Where are the electrons of the nobelium atom?

The nobelium atom has 102 electrons and a fixed nucleus, with H = Σᵢ(−½∇ᵢ² − 102/rᵢ) + W (continuum, nonrelativistic, atomic units), where W sums 1/rᵢⱼ over 5151 pairs. Let n count the electrons within R of the nucleus. Bound ⟨n⟩ in an exact ground state, of energy E, for R = 0.02, 0.066, 0.17, 0.45 and 4.6 bohr.

Bounds are rounded outwards (lower ones down, upper ones up). The gap and percentages come from the printed numbers.

The Hartree–Fock determinant [Rn] 5f¹⁴ 7s² ¹S gives E ≤ −32789. So for any number t, a lower bound L on H + tn gives, in the ground state, t⟨n⟩ ≥ L − E ≥ L + 32789. Smearing the 102 electrons to Gaussians of width s lowers their repulsion, and their difference from a screening charge (charges q shaped like exp(−r²/a²)) has a positive Coulomb energy. Dropping that square gives Onsager's inequality W ≥ Σᵢu(rᵢ) − D, with u(r) = maxₛ[Σq erf(r/√(a² + s²))/r − 1/(√(2π)s)] and D = ΣΣqq′/√(π(a² + a′²)). That leaves independent electrons, whose lowest levels we add up. At t = 0, (q, a) = (3.9, 0.021), (15.3, 0.077), (38.7, 0.23), (41.7, 0.77) gives D ≤ 12770.65 (the unrounded sum of self-energies near 289, 1213, 2598, 901 and cross terms near 844, 737, 238, 2755, 930, 2266). At a few radii, with one term for each Gaussian and the smeared electron's self-energy last, adding the terms as rounded:

r | best s | u(r) | screened charge 102 − ru
0.01 | 0.011 | 175 + 221 + 190 + 61 − 36 = 611 | 95.9
0.03 | 0.016 | 116 + 209 + 188 + 61 − 25 = 549 | 85.5
0.1 | 0.034 | 39.0 + 138.8 + 176.9 + 60.7 − 11.7 = 403.7 | 61.6
0.3 | 0.081 | 13.0 + 51.0 + 118.4 + 57.9 − 4.9 = 235.4 | 31.4
1 | 0.27 | 3.90 + 15.30 + 38.70 + 38.24 − 1.48 = 94.66 | 7.3
3 | 1.2 | 1.30 + 5.10 + 12.89 + 13.86 − 0.33 = 32.82 | 3.5
10 | 4.2 | 0.390 + 1.529 + 3.867 + 4.166 − 0.095 = 9.857 | 3.4

Lower bounds on the filled levels of −½∇² − 102/r + u are 1s² −4606.58, 2s² −820.73, 2p⁶ −798.78, 3s² −215.30, 3p⁶ −203.84, 3d¹⁰ −181.92, 4s² −57.71, 4p⁶ −52.13, 4d¹⁰ −41.53, 4f¹⁴ −26.62, 5s² −13.02, 5p⁶ −10.66, 5d¹⁰ −6.40, 6s² −2.05, 6p⁶ −1.48, 5f¹⁴ −1.24, 6d² −0.76, so E ≥ −20522.18 − 12770.65 ≥ −33293. That gap, 504 or 1.5% of the upper bound's size, gets divided by t, so t can't be small, while a large t distorts the atom.

The term tn is a barrier of radius R for t > 0, which bounds the count from below, and a well for t < 0, which bounds it from above. The screening is refitted each time. The table has the best t tried from a round series, and, if that gives information, a smaller and a larger one.

R | t | L | count
0.02 | 1000 | −31324 | ≥ 1.4
0.02 | 2000 | −29545 | ≥ 1.6
0.02 | 5000 | −25602 | ≥ 1.4
0.02 | −1000 | −35474 | ≤ 2.7
0.02 | −2000 | −37911 | ≤ 2.6
0.02 | −5000 | −47535 | ≤ 3.0
0.066 | 200 | −31364 | ≥ 7.1
0.066 | 500 | −28809 | ≥ 7.9
0.066 | 1000 | −25686 | ≥ 7.1
0.066 | −200 | −35416 | ≤ 13.2
0.066 | −500 | −39035 | ≤ 12.5
0.066 | −1000 | −46376 | ≤ 13.6
0.17 | 70 | −31381 | ≥ 20.1
0.17 | 150 | −29394 | ≥ 22.6
0.17 | 300 | −26494 | ≥ 20.9
0.17 | −70 | −35390 | ≤ 37.2
0.17 | −150 | −38072 | ≤ 35.3
0.17 | −300 | −43905 | ≤ 37.1
0.45 | 30 | −31533 | ≥ 41.8
0.45 | 70 | −29503 | ≥ 46.9
0.45 | 150 | −26757 | ≥ 40.2
0.45 | −20 | −34528 | ≤ 87.0
0.45 | −50 | −36523 | ≤ 74.7
0.45 | −100 | −40635 | ≤ 78.5
4.6 | 20 | −31563 | ≥ 61.3
4.6 | 50 | −29468 | ≥ 66.4
4.6 | 100 | −26596 | ≥ 61.9
4.6 | −700 | −104693 | ≤ 102.8 (no information)

For the barrier of height 2000 and radius 0.02, (q, a) = (3.6, 0.024), (16.2, 0.08), (38.8, 0.24), (40.5, 0.77) gives D ≤ 12489.68 and, per electron, the lower bounds 1s² −3213.98, 2p⁶ −736.39, 2s² −712.24, 3s² −192.88, 3p⁶ −189.19, 3d¹⁰ −185.70, 4s² −51.80, 4p⁶ −48.30, 4d¹⁰ −42.83, 4f¹⁴ −28.05, 5s² −11.59, 5p⁶ −9.86, 5d¹⁰ −6.95, 6s² −2.11, 5f¹⁴ −1.71, 6p⁶ −1.64, 6d² −0.98, so H + tn ≥ −17054.88 − 12489.68 ≥ −29545. Hence ⟨n⟩ ≥ (−29545 + 32789)/2000 ≥ 1.6.

For the well of depth 2000 and radius 0.02, (q, a) = (4.7, 0.02), (15, 0.077), (38.7, 0.23), (41.4, 0.78) gives D ≤ 13068.90 and, per electron, the lower bounds 1s² −6192.92, 2p⁶ −929.03, 2s² −894.09, 3p⁶ −233.53, 3s² −230.40, 3d¹⁰ −178.50, 4s² −61.72, 4p⁶ −60.09, 4d¹⁰ −40.55, 4f¹⁴ −25.64, 5s² −14.15, 5p⁶ −12.83, 5d¹⁰ −6.17, 6s² −2.14, 6p⁶ −1.64, 5f¹⁴ −1.07, 7s² −0.72, so H + tn ≥ −24841.14 − 13068.90 ≥ −37911. Hence ⟨n⟩ ≤ (−37911 + 32789)/(−2000) ≤ 2.6.

Taking the best rows, and that the count lies between 0 and 102:

R | subshells with ⟨r⟩ < R | determinant's count | certified count | enclosed charge 102 − ⟨n⟩
0.02 | 1s | 2.1 | 1.6 to 2.6 | 99.4 to 100.4
0.066 | 1s 2s 2p | 10.0 | 7.9 to 12.5 | 89.5 to 94.1
0.17 | 1s 2s 2p 3s 3p 3d | 28.2 | 22.6 to 35.3 | 66.7 to 79.4
0.45 | 1s 2s 2p 3s 3p 3d 4s 4p 4d 4f | 59.9 | 46.9 to 74.7 | 27.3 to 55.1
4.6 | 1s 2s 2p 3s 3p 3d 4s 4p 4d 4f 5s 5p 5d 5f 6s 6p | 101.0 | 66.4 to 102.0 | 0.0 to 35.6

The intervals span 48%, 46%, 45%, 46% and 35% of the determinant's counts. On average at most 35.6 electrons lie beyond 4.6 bohr.